When does the well e^(−r) + 4r e^(−3r) first bind in the s wave? Pointwise and averaged bounds

Take H = −∇² − g v(r) (ħ = 1, mass ½) in the continuum in three dimensions, with v(r) = e^(−r) + 4r e^(−3r). Bound states with ℓ = 0 appear at g = g₁, g₂, …. Write the radial function at zero energy as f/r, and bound g₁ by iterating from f₀ = 1. Compare the start 1 − e^(−2r), and the case of v multiplied by e^(−r).

Bounds are rounded outwards (lower ones down, upper ones up), and Temple's parameter ρ is rounded down. Errors and gaps come from the printed numbers.

Let h = Gf be the bounded solution of −h″ = v f with h(0) = 0. G has a positive kernel and eigenvalues 1/gⱼ, so g₁ lies between the extremes of f/Gf for any positive f (Collatz–Wielandt). Put fₙ₊₁ = Gfₙ.

v f₀ = e^(−r) + 4r e^(−3r)
f₁ = 35/27 − e^(−r) − (8/27 + 4r/9)e^(−3r)
f₀/f₁ has its minimum 1/(35/27) = 27/35 ≈ 0.77143 at r = ∞, and diverges at r = 0.
v f₁ = 35e^(−r)/27 − e^(−2r) + 140r e^(−3r)/27 − (8/27 + 40r/9)e^(−4r) − (32r/27 + 16r²/9)e^(−6r)
f₂ = 914/729 − 35e^(−r)/27 + e^(−2r)/4 − (280/729 + 140r/243)e^(−3r) + (17/108 + 5r/18)e^(−4r) + (14/729 + 16r/243 + 4r²/81)e^(−6r)
f₁/f₂ has its minimum (35/27)/(914/729) = 945/914 ≈ 1.0339 at r = ∞, and has its maximum, from the slopes, (13/9)/(236/243) = 351/236 ≈ 1.4873 at r = 0. Then f₃ and f₄ are found in the same way, but not written out.

G is symmetric, so aᵢ₊ⱼ = ∫₀^∞ v fᵢ fⱼ dr depends only on i + j, and each aₖ/aₖ₊₁ is a Rayleigh quotient above g₁.
a₀ = 1 + 4/9 = 13/9 ≈ 1.444444
a₁ = 35/27 − 1/2 + 140/243 − 2/27 − 5/18 − 8/243 − 4/243 = 236/243 ≈ 0.9711934, a₀/a₁ = 351/236 ≈ 1.487288
a₂ ≈ 0.83421843, a₁/a₂ ≈ 1.164196
a₃ ≈ 0.73667884, a₂/a₃ ≈ 1.132404
a₄ ≈ 0.65358701, a₃/a₄ ≈ 1.127132

Temple's inequality needs a number ρ ≤ g₂. Here Tr G = ∫ r v dr = 35/27 ≈ 1.2963, so g₁ ≤ a₁/a₂ ≤ 1.165 gives g₂ ≥ 1/(35/27 − 1/1.165) ≥ 2.28. With ρ = 2.28, g₁ ≥ (ρaₖ₊₁ − aₖ)/(ρaₖ₊₂ − aₖ₊₁) if the numerator is positive, and k = 0 gives about 0.769877/0.930825. The row for fₙ gives the extremes of fₙ₋₁/fₙ, and then Temple's lower and Rayleigh's upper bound from the unrounded moments up to a₂ₙ, each pair with its relative gap.

iterate | least ratio | greatest | gap/g₁ | Temple | Rayleigh | gap/g₁
f₁ | 0.77 | none | open | 0.82 | 1.165 | 31%
f₂ | 1.033 | 1.49 | 41% | 1.1219 | 1.1272 | 0.47%
f₃ | 1.104 | 1.165 | 5.4% | 1.12577 | 1.125963 | 0.017%
f₄ | 1.1215 | 1.1325 | 0.98% | 1.1259109 | 1.1259180 | 0.00063%

A validated node count gives 1.12591621 < g₁ < 1.12591622, and g₂ ≈ 5.709. Measured from the middle of that interval, the last step divided the least ratio's error by 5.0 and Rayleigh's by 26. Knowing g₂ ≥ 5.7 would raise Temple's bound at f₂ to 1.125832, and cut its error from 0.36% to 0.0075%.

Starting instead from f₀ = 1 − e^(−2r):
v f₀ = e^(−r) − (1 − 4r)e^(−3r) − 4r e^(−5r)
f₁ = 3784/3375 − e^(−r) − (5/27 + 4r/9)e^(−3r) + (8/125 + 4r/25)e^(−5r)
f₀/f₁ has its minimum 1/(3784/3375) = 3375/3784 ≈ 0.89191 at r = ∞, and has its maximum, from the slopes, 2/(214/225) = 225/107 ≈ 2.1028 at r = 0.
v f₁ = 3784e^(−r)/3375 − e^(−2r) + 15136r e^(−3r)/3375 − (5/27 + 40r/9)e^(−4r) + (8/125 − 392r/675 − 16r²/9)e^(−6r) + (32r/125 + 16r²/25)e^(−8r)
f₂ = 2433187/2332800 − 3784e^(−r)/3375 + e^(−2r)/4 − (30272/91125 + 15136r/30375)e^(−3r) + (65/432 + 5r/18)e^(−4r) + (1078/91125 + 298r/6075 + 4r²/81)e^(−6r) − (31/16000 + 9r/1000 + r²/100)e^(−8r)
f₁/f₂ has its minimum (3784/3375)/(2433187/2332800) = 13077504/12165935 ≈ 1.0749 at r = ∞, and has its maximum, from the slopes, (214/225)/(15163/19440) = 92448/75815 ≈ 1.2194 at r = 0.
a₀ = 1 − 2/3 + 4/9 + 1/5 − 8/25 + 4/49 = 8152/11025 ≈ 0.7394104
a₁ = 96497/151875 ≈ 0.6353712, a₀/a₁ = 5502600/4728353 ≈ 1.163746
a₂ ≈ 0.5607915, a₁/a₂ ≈ 1.132990
So a₁/a₂ gives g₁ ≤ 1.1330, an error of 0.63% instead of 3.5%, and f₁/f₂ lies between 1.074 and 1.220, a gap of 13% instead of 41%.

For v multiplied by e^(−r), from f₀ = 1:
v f₀ = e^(−2r) + 4r e^(−4r)
f₁ = 3/8 − e^(−2r)/4 − (1/8 + r/4)e^(−4r)
f₀/f₁ has its minimum 1/(3/8) = 8/3 ≈ 2.6667 at r = ∞, and diverges at r = 0.
v f₁ = 3e^(−2r)/8 − (1/4 − 3r/2)e^(−4r) − (1/8 + 5r/4)e^(−6r) − (r/2 + r²)e^(−8r)
f₂ = 5891/55296 − 3e^(−2r)/32 − (1/32 + 3r/32)e^(−4r) + (13/864 + 5r/144)e^(−6r) + (7/2048 + r/64 + r²/64)e^(−8r)
f₁/f₂ has its minimum (3/8)/(5891/55296) = 20736/5891 ≈ 3.5199 at r = ∞, and has its maximum, from the slopes, (3/4)/(349/2304) = 1728/349 ≈ 4.9513 at r = 0.
a₀ = 1/2 + 1/4 = 3/4 = 0.75
a₁ = 3/16 − 1/16 + 3/32 − 1/48 − 5/144 − 1/128 − 1/256 = 349/2304 ≈ 0.1514757, a₀/a₁ = 1728/349 ≈ 4.951289
a₂ = 134213/3456000 ≈ 0.03883478, a₁/a₂ = 523500/134213 ≈ 3.900516
a₃ ≈ 0.0102008653, a₂/a₃ ≈ 3.807008
a₄ ≈ 0.00268949916, a₃/a₄ ≈ 3.792849
Tr G = 3/8 = 0.375 and g₁ ≤ a₁/a₂ ≤ 3.901 allow ρ = 8.42. Temple's quotient at f₂ is about 0.0470565/0.0124447, so the moments give 3.7812 ≤ g₁ ≤ 3.7929, while f₁/f₂ lies between 3.51 and 4.96. These gaps are 0.31% and 38% of the node count's g₁ ≈ 3.790.